Density-matrix bounds for BCl₂⁺ as its B–Cl bonds stretch, (12e, 10o)

The model geometry is linear, with these bond lengths in Å: each B–Cl 1.62. From there B–Cl1 and B–Cl2 are set to r = 1.4, 1.62, 1.9, 2.3, 2.8, 3.2 and 4 Å, the pieces moving rigidly. At each point H is the Coulomb Hamiltonian of 12 electrons in the 10 natural orbitals of a ¹Ag CASSCF/def2-SVP solution, with 13 inner orbitals (5 ag, 1 b₂g, 1 b₃g, 4 b₁u, 1 b₂u, 1 b₃u) kept full. This finite model is defined by its integrals in double precision, and its lower bounds say nothing about the continuum.

Orbitals at 1.62 Å (D2h labels; main atomic weights):
1 (b₂g), 2 (b₃g): nonbonding π; Cl 3p 99%
3 (b₂u), 4 (b₃u): π(B–Cl); Cl 3p 75%, B 2p 24%
5 (ag): σ(B–Cl); Cl 3p 68%, B 2s 27%
6 (b₁u): σ(B–Cl); Cl 3p 69%, B 2p 26%
7 (b₂u), 8 (b₃u): π*(B–Cl); B 2p 70%, Cl 3p 24%
9 (ag): σ*(B–Cl); B 2s 50%, Cl 3p 30%, non-valence 14%
10 (b₁u): σ*(B–Cl); B 2p 34%, Cl 3p 25%, non-valence 28%

E(r) is H's lowest singlet eigenvalue, in millihartree (mEh) from −943.125 hartree. The correlation energy will mean its depth below the restricted Hartree–Fock solution of H that is reached from Φ, the closed-shell determinant of these orbitals with most weight in that state. How do the lower bounds hold up along this path, and do MP2 or coupled cluster fall below them?

Energy bounds are rounded outwards (lower ones down, upper ones up), and MP2, CCSD and CCSD(T) energies towards E. The bounds' gaps, and the percentages that follow, come from the printed numbers.

⟨H⟩ is linear in the one- and two-electron density matrices (the moments), so its minimum under conditions that every state obeys is a lower bound, here certified in interval arithmetic. The minimizing moments are called the optimum. With annihilators a, occupations n = a†a and their total N, ⟨B†B⟩ ≥ 0 for any linear combination B of monomials aa (D), a†a† (Q) or a†a (G). For aaa (T1) or a†aa (T2), the three-electron terms cancel in ⟨B†B + BB†⟩ ≥ 0. The moments are spin-invariant, and obey the sum rules ⟨X(N − 12)⟩ = ⟨XS_z⟩ = 0 for X = 1 or a†a.

Full CI gives the trial state Ψ (¹Ag), which is numerically exact, so the gaps below are the lower bounds' own slack.
r | natural occupations | weight of Φ | correlation energy | E ≤
1.4 Å | 1.99 1.99 1.99 1.99 1.98 1.98 0.03 0.03 0.02 0.02 | 0.95 | 78.2 | 30.258
1.62 Å | 1.98 1.98 1.98 1.98 1.98 1.98 0.03 0.03 0.03 0.02 | 0.94 | 85.2 | −87.198
1.9 Å | 1.98 1.98 1.98 1.98 1.96 1.95 0.06 0.04 0.04 0.03 | 0.92 | 97.6 | −19.437
2.3 Å | 1.98 1.98 1.98 1.98 1.91 1.86 0.16 0.07 0.05 0.05 | 0.85 | 115 | 141.73
2.8 Å | 2.00 2.00 2.00 2.00 1.82 1.01 0.99 0.07 0.07 0.04 | 0.46 | 281 | 209.052
3.2 Å | 2.00 2.00 2.00 2.00 1.82 1.00 1.00 0.06 0.06 0.05 | 0.46 | 289 | 212.400
4 Å | 2.00 2.00 2.00 2.00 1.82 1.00 1.00 0.06 0.06 0.06 | 0.46 | 298 | 223.843

Lower bounds, with each gap as a share of the correlation energy:
r | DQ | DQG | DQG+T1 | DQG+T1+T2
1.4 Å | −354 (491%) | 17.39 (16%) | 23.80 (8.3%) | 29.844 (0.53%)
1.62 Å | −555 (549%) | −99.96 (15%) | −93.76 (7.7%) | −87.799 (0.71%)
1.9 Å | −754 (753%) | −34.62 (16%) | −28.10 (8.9%) | −20.624 (1.2%)
2.3 Å | −941 (942%) | 115.2 (23%) | 123.74 (16%) | 138.32 (3.0%)
2.8 Å | −1163 (488%) | 198.80 (3.6%) | 201.99 (2.5%) | 208.623 (0.15%)
3.2 Å | −1251 (506%) | 206.13 (2.2%) | 207.18 (1.8%) | 212.239 (0.056%)
4 Å | −1402 (546%) | 214.05 (3.3%) | 214.10 (3.3%) | 223.510 (0.11%)
mean seconds | 0.3 | 0.5 | 1.4 | 8.8

Next is the DQG optimum, uncertified. An eigenvalue is the least value of a condition's mean square over B with coefficients of norm 1 (– if above −10⁻⁵). At 2.8 Å, 3.2 Å and 4 Å another singlet is so close that the optimum may resemble a mixture of states.
r | DQG gap | largest difference from Ψ's occupations | T1 eigenvalue | T2 eigenvalue | gap closed by T1
1.4 Å | 12.868 | 0.0066 | −0.0043 | −0.0069 | 50%
1.62 Å | 12.762 | 0.0089 | −0.0050 | −0.0089 | 49%
1.9 Å | 15.183 | 0.015 | −0.0086 | −0.013 | 43%
2.3 Å | 26.53 | 0.084 | −0.021 | −0.032 | 32%
2.8 Å | 10.252 | 0.22 | −0.018 | −0.039 | 31%
3.2 Å | 6.27 | 0.17 | −0.011 | −0.060 | 17%
4 Å | 9.793 | 0.39 | −0.021 | −0.082 | 0.5%

At 1.62 Å, Ψ has the leading weights |2222220000⟩ 0.944, |1122221100⟩ 0.0048, |2222110011⟩ 0.0042 (digits are occupations of that point's natural orbitals, in order). The DQG optimum violates T2, for example on orbitals 5, 6 [σ(B–Cl)], 8 [π*(B–Cl)] and 9, 10 [σ*(B–Cl)]. Take B₁ = a†₅↓a₁₀↑a₈↓, B₂ = a†₈↑a₁₀↑a₅↑ and B₃ = a†₈↑a₉↑a₆↑, with {B₁†, B₃} = 0 (braces are anticommutators).
rounded mean of | Ψ | DQG
{B₁†, B₁} = (1−n₅↓)n₈↓n₁₀↑ + n₅↓(1−n₈↓)(1−n₁₀↑) = n₅↓ − n₅↓n₈↓ − n₅↓n₁₀↑ + n₈↓n₁₀↑ | 0.9671 | 0.9680
{B₂†, B₂} = n₅↑(1−n₈↑)n₁₀↑ + (1−n₅↑)n₈↑(1−n₁₀↑) | 0.0081 | 0.0099
{B₃†, B₃} = n₆↑(1−n₈↑)n₉↑ + (1−n₆↑)n₈↑(1−n₉↑) | 0.0086 | 0.0058
{B₁†, B₂} = [n₁₀↑ + (1−n₁₀↑)]a†₈↑a†₈↓a₅↓a₅↑ = a†₈↑a†₈↓a₅↓a₅↑ | −0.0320 | −0.0676
{B₂†, B₃} = [(1−n₈↑) + n₈↑]a†₅↑a†₁₀↑a₉↑a₆↑ = a†₅↑a†₁₀↑a₉↑a₆↑ | 0.0066 | 0.0080
For B = B₁ + 9B₂ − 9B₃, the last column gives ⟨B†B + BB†⟩ = 0.9680 + 81×0.0099 + 81×0.0058 − 18×0.0676 − 162×0.0080 = −0.2731, against 0.6746 in Ψ. Alone, this 3×3 block gives E ≥ −99.65, closing 2.4% of the gap.

That optimum also violates T1, for example on orbitals 6 [σ(B–Cl)] and 9, 10 [σ*(B–Cl)]. For B = a₁₀↑a₉↑a₆↑, {B†, B} = n₆↑n₉↑n₁₀↑ + (1−n₆↑)(1−n₉↑)(1−n₁₀↑) = 1 − n₆↑ − n₉↑ − n₁₀↑ + n₆↑n₉↑ + n₆↑n₁₀↑ + n₉↑n₁₀↑ has the mean 0.0002 in Ψ, but −0.0018 in that optimum. Alone, this inequality gives E ≥ −99.81, closing 1.2% of the gap.

At 2.3 Å, where the DQG gap is largest in mEh, Ψ has the leading weights |2222220000⟩ 0.848, |2222202000⟩ 0.031, |2222111100⟩ 0.029. The DQG optimum violates T1, for example on orbitals 6 [σ(B–Cl)] and 7, 8 [σ*(B–Cl)]. For B = a₈↑a₇↑a₆↑, {B†, B} = n₆↑n₇↑n₈↑ + (1−n₆↑)(1−n₇↑)(1−n₈↑) = 1 − n₆↑ − n₇↑ − n₈↑ + n₆↑n₇↑ + n₆↑n₈↑ + n₇↑n₈↑ has the mean 0.001 in Ψ, but −0.016 in that optimum. Alone, this inequality gives E ≥ 116.6, closing 5.3% of the gap.

That optimum also violates T2, for example on orbitals 5, 6 [σ(B–Cl)] and 7, 8 [σ*(B–Cl)]. Take B₁ = a†₅↓a₈↑a₆↑ and B₂ = a†₅↓a₇↑a₅↑.
rounded mean of | Ψ | DQG
{B₁†, B₁} = (1−n₅↓)n₆↑n₈↑ + n₅↓(1−n₆↑)(1−n₈↑) = n₅↓ − n₅↓n₆↑ − n₅↓n₈↑ + n₆↑n₈↑ | 0.046 | 0.044
{B₂†, B₂} = n₅↑(1−n₅↓)n₇↑ + (1−n₅↑)n₅↓(1−n₇↑) | 0.013 | −0.002
{B₁†, B₂} = [(1−n₅↓) + n₅↓]a†₆↑a†₈↑a₇↑a₅↑ = a†₆↑a†₈↑a₇↑a₅↑ | −0.018 | −0.019
The last column's −0.002 for B₂ is already impossible, and the cross term makes it worse. For B = B₁ + 2B₂, ⟨B†B + BB†⟩ = 0.044 − 4×0.002 − 4×0.019 = −0.040, against 0.026 in Ψ. Alone, this 2×2 block gives E ≥ 115.7, closing 1.9% of the gap.

At 4 Å, Ψ has the leading weights |2222220000⟩ 0.456, |2222202000⟩ 0.456, |2222020200⟩ 0.015. The DQG optimum violates T2, for example on orbitals 1, 2 [nonbonding π] and 5 [B 2sσ]. For B = a†₅↓a₂↑a₁↓, {B†, B} = n₁↓n₂↑(1−n₅↓) + (1−n₁↓)(1−n₂↑)n₅↓ = n₅↓ + n₁↓n₂↑ − n₁↓n₅↓ − n₂↑n₅↓ has the mean 0.088 in Ψ, but −0.015 in that optimum. Alone, this inequality gains next to nothing.

MP2, CCSD (iterated from the CISD amplitudes) and CCSD(T) are floating-point values for the same H, on the restricted Hartree–Fock solution that Φ relaxes to. A value below a lower bound is marked with the first rung that shows it. A ? means that the printed bounds do not decide. Unmarked values lie above E.
r | HOMO–LUMO gap (hartree) | MP2 | CCSD | CCSD(T)
1.4 Å | 0.72 | 38.8 | 32.03 | 30.437
1.62 Å | 0.65 | −76.6 | −84.3 | −86.99
1.9 Å | 0.58 | −1.6 | −14.5 | −18.84
2.3 Å | 0.41 | 181.1 | 148.2 | 143.8
2.8 Å | 0.10 | 181.0 < DQG | 209.47 | 208.17 < DQG+T1+T2
3.2 Å | 0.08 | 140.2 < DQG | 212.517 | 212.12 < DQG+T1+T2
4 Å | 0.07 | 55.3 < DQG | 223.856 | 223.812 ?
MP2 is below this H's exact energy at 2.8 Å, 3.2 Å and 4 Å, at 4 Å by at least 223.510 − 55.3 = 168.21 mEh (56% of the correlation energy). CCSD(T) is below this H's exact energy at 2.8 Å and 3.2 Å, at 2.8 Å by at least 208.623 − 208.17 = 0.453 mEh (0.16% of the correlation energy).

One point's lower bound and another's upper bound enclose E(4 Å) − E(1.62 Å), which the trial energies put at 311.041.
conditions | at least | at most | width over that
DQG | 214.05 − (−87.198) = 301.248 | 223.843 − (−99.96) = 323.803 | 7.3%
DQG+T1 | 214.10 − (−87.198) = 301.298 | 223.843 − (−93.76) = 317.603 | 5.2%
DQG+T1+T2 | 223.510 − (−87.198) = 310.708 | 223.843 − (−87.799) = 311.642 | 0.30%
DQG proves that 1.62 Å is the lowest of these points in this orbital space, whereas DQ cannot rule out 1.4 Å, 1.9 Å, 2.3 Å, 2.8 Å, 3.2 Å or 4 Å.